Rydberg blockade on a 13-site patch of the honeycomb lattice, at detuning Δ = −1

13 atoms sit on a triangular grid of spacing 1 (dots are empty):
 .   .   .   1   .
   .   2   3   .
 4   5   .   6   .
   .   7   8   .
 .   9   .  10  11
   .  12  13   .
A radius of 1.9 blockades 34 pairs. No such pair may be doubly excited. In units of half the Rabi frequency, H = −Σ σˣᵢ − Δk on the allowed configurations, where k counts excited atoms and Δ = −1. Bound the lowest energy E₀.

Bounds, including those on Hψ/ψ, ⟨k⟩ and the cliques' levels, are rounded outwards (lower ones down, upper ones up). Widths come from the printed bounds.

Keeping the blockade only inside the cliques {1,3,6}, {2,4,5,7}, {8,10,11,13}, {9,12} enlarges the space, which can only lower the energy. Each clique is then a superatom whose drive grows as √size, with lowest level −(−1 + √(1 + 4×4))/2 > −1.562, −(−1 + √(1 + 4×3))/2 > −1.303 and −(−1 + √(1 + 4×2))/2 = −1, so E₀ ≥ −2×1.562 − 1.303 − 1 = −5.427.

Off-diagonal elements are ≤ 0, so E₀ ≥ min Hψ/ψ for any ψ > 0 (Barta). The N(k) configurations with k excitations leave at most F(k) atoms free to be excited. Take ψ = 0.42ᵏ. Then Hψ/ψ (last column) is lowest for an excited set that leaves the most free:
k | N | such a set | its free atoms | F | −k/0.42 + k − 0.42F ≥
0 | 1 | {} | {1…13} | 13 | −5.46
1 | 13 | {1} | {4,5,7…13} | 9 | −5.17
2 | 44 | {1,4} | {8…13} | 6 | −5.29
3 | 44 | {4,9,11} | {1,3,6} | 3 | −5.41
4 | 11 | {1,4,8,12} | {} | 0 | −5.53
So this ψ gives E₀ ≥ −5.53. From above, ψ = 0.35ᵏ weights the rows by N×0.1225ᵏ ≈ 1, 1.59, 0.660, 0.0809, 0.00248. The unrounded weights give ⟨k⟩ ≥ 0.9488, so E₀ ≤ −(−1 + 2/0.35)⟨k⟩ ≤ −4.47.

Now let ψ be any function of k. Barta gives E₀ ≥ −5.29 if every ratio r(k) = ψ(k+1)/ψ(k) has F(k)r(k) ≤ 5.29 + k − k/r(k−1). Rounding each down:
  r(0) = 5.29/13 → 0.406
  r(1) = (5.29 + 1 − 1/0.406)/9 → 0.425
  r(2) = (5.29 + 2 − 2/0.425)/6 → 0.43
  r(3) = (5.29 + 3 − 3/0.43)/3 → 0.437
and finally 5.29 + 4 − 4/0.437 ≈ 0.14 ≥ 0. This is a tridiagonal eigenproblem with squared off-diagonals (k+1)F(k) = 13, 18, 18, 12. Rayleigh's upper bound replaces F(k) by its mean (k+1)N(k+1)/N(k), giving 13, 2²×44/13 ≈ 13.5, 3²×44/44 ≈ 9.00, 4²×11/44 ≈ 4.00.

Or each excited atom brings its own factor:
atoms | neighbours | factor | true occupation ≈
1 | 1: {2,3,6} | 0.41 | 0.13
4 | 4: {2,5,7} | 0.48 | 0.16
11 | 11: {8,10,13} | 0.42 | 0.15
12 | 12: {7,9,10,13} | 0.53 | 0.11
3 | 3: {1,2,5,6,8} | 0.41 | 0.08
9 | 9: {5,7,8,12,13} | 0.43 | 0.09
13 | 13: {8…12} | 0.34 | 0.06
2 | 2: {1,3…7} | 0.28 | 0.05
5 | 5: {2,3,4,7,8,9} | 0.4 | 0.06
6 | 6: {1,2,3,7,8,10} | 0.41 | 0.07
10 | 10: {6,7,8,11,12,13} | 0.42 | 0.06
7 | 7: {2,4,5,6,8,9,10,12} | 0.34 | 0.03
8 | 8: {3,5,6,7,9,10,11,13} | 0.35 | 0.04
Of the 113 configurations, none is worse than the first of these three:
  {3,7,13} excited, none free: 3 − 1/0.41 − 2/0.34 ≥ −5.322
  {1,7,13} excited, none free: 3 − 1/0.41 − 2/0.34 ≥ −5.322
  {2,8,12} excited, none free: 3 − 1/0.28 − 1/0.35 − 1/0.53 ≥ −5.316
So E₀ ≥ −5.322, against −5.53 with one factor.

Barta's and Rayleigh's bounds, each optimized separately, with parameters counted after symmetry and widths relative to the 4.5698 that driving provably gains:
  ψ(k), from the two tridiagonal eigenvalues (4 parameters): [−5.2834, −4.4922], 17%
  a factor per excited atom (13 parameters): [−5.2333, −4.5607], 15%
  × a function of k (16 parameters): [−4.8183, −4.5649], 5.5%
  × a factor per free atom (26 parameters): [−4.5944, −4.5696], 0.54%
  × pair factors at distance 2 in the blockade graph (55 parameters, 0.1 s): [−4.5786, −4.5698], 0.19%
  eigenvector (all 113 configurations): [−4.5699, −4.5698]

Elsewhere ψ(k) gives [−2.71, −2.52] at Δ = −4, [−6.97, −5.71] at Δ = 0, [−12.01, −10.09] at Δ = 2 and [−80.60, −80.20] at Δ = 20. For large Δ the ends approach −4Δ − 12/Δ and −4Δ − 4.00/Δ.